Ground-state bootstrap of a Kerr oscillator and one linear mode with one-photon driving

Bosonic modes a and b have, with no cut-off on the number of quanta,
  H = a†²a² − 4a†a + 4b†b + (b† + b) − 0.25(a†b + b†a).
Bound its lowest eigenvalue E₀ on both sides.

Bounds, including derived ones, are rounded outwards (lower ones down, upper ones up). Widths, growth factors and percentages come from the printed numbers, and keep two significant digits.

Means are taken in a ground state, averaged over complex conjugation, so they are real. The equations of motion are
  [a, H] = 2a†a² − 4a − 0.25b
  [b, H] = −0.25a + 4b + 1
Stationarity, ⟨[O, H]⟩ = 0, gives
  O = a: 2⟨a†a²⟩ − 4⟨a⟩ − 0.25⟨b⟩ = 0
  O = b: −0.25⟨a⟩ + 4⟨b⟩ + 1 = 0
  O = a²: 4⟨a†a³⟩ − 6⟨a²⟩ − 0.5⟨ab⟩ = 0
  O = a†b: −2⟨a†b†a²⟩ − 0.25⟨a†a⟩ + 8⟨b†a⟩ + 0.25⟨b†b⟩ + ⟨a⟩ = 0
  O = ab: 2⟨a†a²b⟩ − 0.25⟨a²⟩ − 0.25⟨b²⟩ + ⟨a⟩ = 0
No operator lowers the ground energy, so ⟨O†[H, O]⟩ ≥ 0:
  O = a: −2⟨a†²a²⟩ + 4⟨a†a⟩ + 0.25⟨b†a⟩ ≥ 0
  O = a†: 2⟨a†²a²⟩ − 0.25⟨b†a⟩ − 4 ≥ 0
  O = b: 0.25⟨b†a⟩ − 4⟨b†b⟩ − ⟨b⟩ ≥ 0
  O = b†: −0.25⟨b†a⟩ + 4⟨b†b⟩ + ⟨b⟩ + 4 ≥ 0
  O = a†a: 0.25⟨b†a⟩ ≥ 0
  O = a†b: 2⟨a†²b†a²b⟩ + 0.25⟨a†b†a²⟩ − 4⟨a†b†ab⟩ − 0.25⟨b†²ab⟩ − ⟨a†ab⟩ + 0.25⟨b†a⟩ − 8⟨b†b⟩ − ⟨b⟩ ≥ 0

A product of two consecutive integers is nonnegative, so it may be subtracted:
  H − 0.002866(a†a − 1)(a†a − 2) − 0.8245(a†a − 2)(a†a − 3) − 0.004356(a†a − 3)(a†a − 4) = 0.168278a†²a² − 0.670132a†a − 0.25(a†b + b†a) + 4b†b + (b† + b) − 5.005004
This equals −6.5 + v†Gv, where the positive pivots of G's Gaussian elimination show that it is a sum of squares:
  v = (b, a†a, a, a†, 1), G = [4, 0, −0.25, 0, 1; 0, 0.168278, −0.03145, 0.03145, −0.4404; −0.25, −0.03145, 0.03123, 0, 0.0378; 0, 0.03145, 0, 0.01116, −0.06925; 1, −0.4404, 0.0378, −0.06925, 1.483836], pivots ≈ 4.0, 0.17, 0.0097, 0.0017, 0.045
So E₀ ≥ −6.5. With squares only, the optimum has ⟨(a†a − 2)(a†a − 3)⟩ = −0.23, which no whole number of quanta allows. Imposing (a†a − 1)(a†a − 2) ≥ 0, (a†a − 2)(a†a − 3) ≥ 0 and (a†a − 3)(a†a − 4) ≥ 0, chosen near the mean number of quanta that diagonalization gives, closes 81% of its distance from the best upper bound found below.

By themselves, squares O†O with O above weight 2 add nothing, since their leading terms can't cancel. They count in the rows that impose both ⟨O†O⟩ ≥ 0 and ⟨O†[H, O]⟩ ≥ 0, which do not use the products. The weights are 1 for a and 2 for b. The table has the least and greatest ⟨H⟩ that the constraints allow, for all O up to a weight, from exactly checked semidefinite duals. The width between them is relative to 1.94, the best upper bound's gain over the best coherent state, whose energy is about −4.459.

constraints | free moments | lower | upper | width | seconds
squares only | 16 | −6.564 | none | — | 0.02
squares and such products | 16 | −6.430 | none | — | 0.03
both, weight 2 | 14 | −6.564 | −2.63 | 2.0 | 0.05
both, weight 3 | 33 | −6.56 | −6.387 | 0.089 | 0.1
both, weight 4 | 60 | −6.398382 | −6.398335 | 2.4×10⁻⁵ | 0.9
both, weight 5 | 102 | −6.39836367 | −6.39836366 | 5.2×10⁻⁹ | 5

A trial state with 30 oscillator states a mode gives E₀ ≤ −6.39836366. With constraints left out at weight 4, each bound's distance from the opposite end of the best interval, [−6.39836367, −6.39836366], grows by the factor in brackets:

restriction | lower | upper
O above weight 2 only annihilates | −6.561 (×8900) | −2.83 (×1.2×10⁵)
O above weight 2 has at most one creation operator | −6.398432 (×3.7) | −5.81 (×21000)
no O above weight 2 mixes modes | −6.414 (×850) | −6.3886 (×340)
⟨O†[H, O]⟩ ≥ 0 only to weight 3, stationarity kept | −6.4079 (×520) | −6.3907 (×270)
⟨O†O⟩ only to weight 3 | −6.496 (×5300) | −6.3973 (×37)

With ⟨H⟩ at most the trial state's energy, the constraints bound other means, beside uncertified values.

mean of | certified at weight 4 | an optimum with squares only
a†a | [2.5606, 2.5623] | 2.51
b†b | [0.10005, 0.10007] | 0.084
a†²a² | [4.2511, 4.2577] | 3.82
a† + a | [−1.89597, −1.89531] | −0.77
a†² + a² | [0.31460, 0.31475] | −0.27
a†b + b†a | [0.75495, 0.75524] | 0.50
a†b† + ab | [0.49818, 0.49836] | 0.18
a†b†ab | [0.23589, 0.23603] | not fixed

The best coherent state, rounded to a = −1.4 and b = −0.3, gives E₀ ≤ −4.448. On the Fock states |2, 0⟩, |2, 1⟩, |2, 2⟩, |3, 0⟩, |3, 1⟩,
  H = [−6, 1, 0, 0, 0; 1, −2, √2, −0.25√3, 0; 0, √2, 2, 0, −0.25√6; 0, −0.25√3, 0, −6, 1; 0, 0, −0.25√6, 1, −2],
and the vector (−0.84, 0.31, −0.07, 1, −0.24) gives E₀ ≤ −6.374. The ratio ⟨a†²a²⟩/⟨a†a⟩² is in [0.6475, 0.6494], so the number distribution is narrower than Poisson's. The covariance of a†a and b†b is negative, in [−0.02052, −0.02015].